Ground-space overlaps and the gap of a qutrit chain with a matrix-product ground state

On an infinite chain with the states |0⟩, |1⟩, |2⟩, Ω has amplitudes ⋯A(s₁)A(s₂)⋯, where
A(0) = [[1,−1], [−2,−1]]
A(1) = [[1,−2], [−1,−2]]
A(2) = [[2,−2], [−1,1]]
In H = Σhᵢ, each h projects 2 adjacent sites on the kernel of their density matrix in Ω. Bound the bulk gap Δ.

All bounds are rounded outwards (lower ones down, upper ones up). Percentages come from the printed bounds.

The entries of A(s₁)A(s₂) give the 2-site states that occur in Ω:
(1,1): 3|00⟩ + 2|01⟩ + 3|02⟩ + 5|10⟩ + 3|11⟩ + 4|12⟩ + 6|20⟩ + 4|21⟩ + 6|22⟩
(1,2): −3|02⟩ + |10⟩ + 2|11⟩ − 4|12⟩ − 6|22⟩
(2,1): −|01⟩ − 3|02⟩ + 3|10⟩ + |11⟩ − 3|20⟩ − 2|21⟩ − 3|22⟩
(2,2): 3|00⟩ + 6|01⟩ + 3|02⟩ + 3|10⟩ + 6|11⟩ + 3|22⟩
They span 4 of 9 dimensions. Products of length 2 span all 2×2 matrices and 3 sites have exactly 4 zero-energy states. So on any longer stretch those differ only by their end indices, and Ω is the infinite chain's only one.

Lower bounds. Let εₘ be the least nonzero level of m consecutive terms with open ends. Terms more than 1 apart commute, so their products are ≥ 0, and ‖h‖ ≤ 1. Squaring the block and adding its translates, as Knabe did, then gives Δ ≥ (mεₘ − 1)/(m − 1), which no length below makes positive. A semidefinite program also finds a γ for which H² − γH splits into positive m-term pieces and positive distant products, so Δ ≥ γ.
m | largest matrix | εₘ ≥ | unknowns in the program | γ | seconds
2 | 27 | 0.0853 | 15 | fails (≈ −0.34) | 0.01
3 | 81 | 0.0813 | 276 | fails (≈ −0.0093) | 0.1
4 | 243 | 0.0605 | 3003 | 0.00255 | 9
5 | 729 | 0.0535 | – | not run | 0.4

The transfer map E(X) = ΣA(s)XA(s)ᵀ is [[6,−7,−7,9], [−5,−1,6,3], [−5,6,−1,3], [6,3,3,6]] on X₁₁,X₁₂,X₂₁,X₂₂. From (x + 7)(x − 15)(x² − 2x − 76) = 0 its top eigenvalue is λ = 15, with left eigenvector L = [[6,−3], [−3,4]] and right R = [[24,−9], [−9,10]]. The next in modulus is 9.775, so the correlation length is 2.34.

Inner products of n-site ground states are entries of Eⁿ:
E²: [[160,−50,−50,66], [−37,81,32,−12], [−37,32,81,−12], [42,−9,−9,108]]
E³: [[1856,−1172,−1172,1536], [−859,334,677,−66], [−859,677,334,−66], [990,−15,−15,972]]
E⁴: [[32072,−14244,−14244,18888], [−10605,9543,7142,−5094], [−10605,7142,9543,−5094], [11922,−4089,−4089,14652]]
They fix δ = ‖G_XY G_YZ − G_XYZ‖, where G projects on the zero-energy states of adjacent stretches X, Y, Z. Following Fannes, Nachtergaele and Werner, cover the chain by blocks XY of m terms, s = |X| = |Z| sites apart. Each is at least εₘ(1 − G), and those projectors add up to an operator with gap at least 1 − 2δ. Averaging over the s placements gives Δ ≥ (s/m)εₘ(1 − 2δ):
2+1+2 sites: δ ≤ 0.899, no bound
2+2+2 sites: δ ≤ 0.622, no bound
3+2+3 sites: δ ≤ 0.687, no bound
3+3+3 sites: δ ≤ 0.582, no bound
Longer blocks need no diagonalization, as H_XYZ ≥ (H_XY + H_YZ)/2 has at least (1 − δ)/2 times the gap of its parts. On 3+3+3 sites δ ≤ 0.582, so ε₈ ≥ 0.0111. Then 5+4+5 sites have δ ≤ 0.396, so Δ ≥ (5/8)·0.0111·0.208 ≥ 0.00144.
Nachtergaele's martingale method instead sorts an excitation by the leftmost site Z at which it leaves the ground space. If YZ has n sites and m terms, X is infinite and δ√n < 1, then Δ ≥ εₘ(1 − δ√n)²/m:
∞+2+1 sites: δ ≤ 0.448, δ√3 ≤ 0.776, Δ ≥ 0.0853·0.224²/2 ≥ 0.00214
∞+3+1 sites: δ ≤ 0.396, δ√4 ≤ 0.792, Δ ≥ 0.0813·0.208²/3 ≥ 0.00117
∞+4+1 sites: δ ≤ 0.236, δ√5 ≤ 0.528, Δ ≥ 0.0605·0.472²/4 ≥ 0.00336
∞+5+1 sites: δ ≤ 0.196, δ√6 ≤ 0.481, Δ ≥ 0.0535·0.519²/5 ≥ 0.00288

One site has density matrix [[874,668,1250], [668,616,1015], [1250,1015,2080]]/3570. A single mode Σₓe^(ikx)(Oₓ − ⟨O⟩)Ω is orthogonal to Ω, so Δ is at most its energy f/S, where f and S are the Fourier sums over all x of ⟨O₀†HOₓ⟩ and of the connected Cₓ = ⟨O₀†Oₓ⟩. Cₓ and S come from unrounded values:
O | ⟨O⟩ | C₀, C₁, C₂ | f | k | S | Δ ≤
|0⟩⟨0| | 0.245 | 0.185, −0.0199, 0.0107 | 0.1841 + 0.05746 cos k | π | 0.2687 | 0.472
|0⟩⟨1| | 0.187 | 0.138, 0.000786, −0.000695 | 0.158 + 0.0527 cos k | π | 0.134 | 0.786
|0⟩⟨2| | 125/357 | 0.460, 0.0161, 0.00203 | 0.5080 + 0.2092 cos k | π | 0.4226 | 0.708
|1⟩⟨0| | 0.187 | 0.210, 0.000786, −0.000695 | 0.2296 + 0.04418 cos k | π | 0.2058 | 0.901
|1⟩⟨1| | 44/255 | 0.143, 0.00608, 0.00329 | 0.13135 + 0.035865 cos k | π | 0.13373 | 0.715
|1⟩⟨2| | 29/102 | 0.502, −0.00688, 0.00906 | 0.4749 + 0.1271 cos k | π | 0.5411 | 0.643
|2⟩⟨0| | 125/357 | 0.122, 0.0161, 0.00203 | 0.093134 + 0.025638 cos k | 0 | 0.18076 | 0.658
|2⟩⟨1| | 29/102 | 0.0917, −0.00688, 0.00906 | 0.0764 − 0.0126 cos k | 0 | 0.105 | 0.608
|2⟩⟨2| | 208/357 | 0.243, 0.0101, 0.00494 | 0.1747 + 0.01911 cos k | 0 | 0.2950 | 0.657
Optimizing a plane wave of one tensor that replaces the A's on 1, 2, 3, 4, 5 sites (8, 24, 72, 216, 648 parameters, 2 s) gives Δ ≤ 0.0547, 0.0515, 0.0496, 0.0483, 0.0474 at k = 0.

So 0.00336 ≤ Δ ≤ 0.0474, a width of 93% of the upper bound. Overlapping blocks reach 3.0% of the upper bound, and the martingale method 7.1%.